The best order of 6 unequal ions on a ring

6 classical particles move on a circle of radius 1: 2 of kind A (charge q = 1), 1 of kind B (charge q = 2), 2 of kind C (charge q = 6) and 1 of kind D (charge q = 9). A pair at chord distance r adds qq′/r. Find the order in the ground state, and enclose its energy E₀.

Bounds, including the cost of other orders, are rounded outwards (lower ones down, upper ones up), and the closest rival's energy down and its slack up. Percentages come from the printed bounds.

Clusters first. Each pair is best off diametrically opposite, which gives AA 1 × 0.5, AB 2 × 1, AC 4 × 3, AD 2 × 4.5, BC 2 × 6, BD 1 × 9, CC 1 × 18, CD 2 × 27. So E₀ ≥ 116.5. The sum of a triple's three such pair energies has the minimum (certified as below) AAB 2.859 (×1), AAC 7.158 (×2), AAD 10.305 (×1), ABC 11.073 (×4), ABD 15.824 (×2), ACC 26.110 (×2), ACD 37.140 (×4), BCC 33.750 (×1), BCD 46.755 (×2), CCD 82.851 (×1). Each pair lies in 4 triples, and dividing the total by 4 gives E₀ ≥ 128.57. The 15 clusters of 4, divided by 6, give 138.44. The 6 clusters of 5, divided by 4, give 147.15.

In a fixed cyclic order a pair's angle θ stays between 0 and 2π, and with r = 2 sin(θ/2) its energy has a second derivative of at least (1/8)qq′. Under shifts δ with Σqδ = 0, the pairs' Taylor terms ½ × (1/8)qq′(δ − δ′)² add up to (25/16)Σqδ², as Σq = 25. So trial angles with net torques G (per radian) bound their whole order by E ≥ E_trial − Σ (4/25)G²/q. Take ACACBD at 0, 54.4, 107.2, 160.1, 222.2, 295.5 degrees. For each later particle, a row gives the distance, the pair energy and the torque on that particle, each calculated from the angles.
A₁ | 0.914, 6.563145, 6.3852 | 1.61, 0.6212, 0.229 | 1.97, 3.045812, 0.2672 | 1.866, 1.071865, −0.2068 | 1.067, 8.433054, −6.6828
C₂ | 0.889, 6.747104, 6.796 | 1.594, 22.583071, 8.5552 | 1.989, 6.034166, 0.3224 | 1.722, 31.352115, −9.2523
A₃ | 0.891, 6.735267, 6.7692 | 1.687, 1.185689, 0.3777 | 1.995, 4.51183, −0.1637
C₄ | 1.032, 11.632734, 9.661 | 1.85, 29.182573, 5.9843
B₅ | 1.194, 15.077265, 10.1323
particle | G | slack
A₁ | 0.0082 | 1.1×10⁻⁵
C₂ | −0.0361 | 3.5×10⁻⁵
A₃ | 0.0418 | 0.00028
C₄ | −0.0537 | 7.7×10⁻⁵
B₅ | 0.022 | 3.9×10⁻⁵
D₆ | 0.0178 | 5.6×10⁻⁶
The rows' pair energies sum to 19.735076 + 66.716456 + 12.432786 + 40.815307 + 15.077265. The minimum for ACACBD is therefore in [154.77644, 154.77689].

trial for ACACBD | lower | upper | gap/E₀
equal spacing | 150.0 | 156.6 | 4.3%
equilibrium rounded to 5° | 154.26 | 154.84 | 0.37%
equilibrium rounded to 1° | 154.764 | 154.782 | 0.012%
equilibrium rounded to 0.1° | 154.77644 | 154.77689 | 0.00029%
Measured from the final upper bound, the cluster bounds leave 25%, 17%, 11% and 4.9%.

The closest rival, ACBCAD, taken at 0, 54.3, 115.5, 176.7, 231, 295.5, has the torques −0.011, 0.031, 0, −0.031, 0.011, 0, so it can't go below its energy less its slack, 154.7870 − 0.0001 = 154.7869. Certifying all 16 orders (up to rotation and reflection) at their equilibria, in interval arithmetic, took 0.02 s.
rank | order | spacings, each to the nearest degree | E, at least
1 | ACACBD | 54, 53, 53, 62, 73, 64 | 154.77684
2 | ACBCAD | 54, 61, 61, 54, 64, 64 | 154.7870
3 | ABCCAD | 34, 60, 85, 55, 65, 62 | 154.999
4 | AACCBD | 27, 51, 85, 62, 73, 61 | 155.033
5 | ABDACC | 34, 71, 65, 55, 85, 51 | 155.045
6 | ABCACD | 34, 60, 53, 53, 99, 62 | 155.191
7 | AACBCD | 27, 51, 61, 61, 99, 61 | 155.240
8 | ABDCAC | 33, 71, 99, 53, 53, 51 | 155.241
9 | ABCADC | 33, 59, 54, 64, 98, 51 | 155.310
10 | ABCDAC | 33, 60, 98, 64, 54, 50 | 155.315
11 | AACBDC | 26, 50, 62, 73, 98, 50 | 155.342
12 | ABACCD | 33, 32, 50, 85, 99, 61 | 155.601
13 | AABCCD | 25, 31, 59, 85, 99, 60 | 155.705
14 | AABDCC | 25, 32, 70, 99, 85, 49 | 155.77
15 | ABACDC | 32, 32, 50, 98, 98, 50 | 155.93
16 | AABCDC | 25, 31, 59, 98, 98, 49 | 156.06
The first equilibrium's energy is at most 154.77685. So 154.77684 ≤ E₀ ≤ 154.77685, and the ground state is ACACBD. Any inequivalent order costs at least 0.010 more, about 0.0065% of E₀.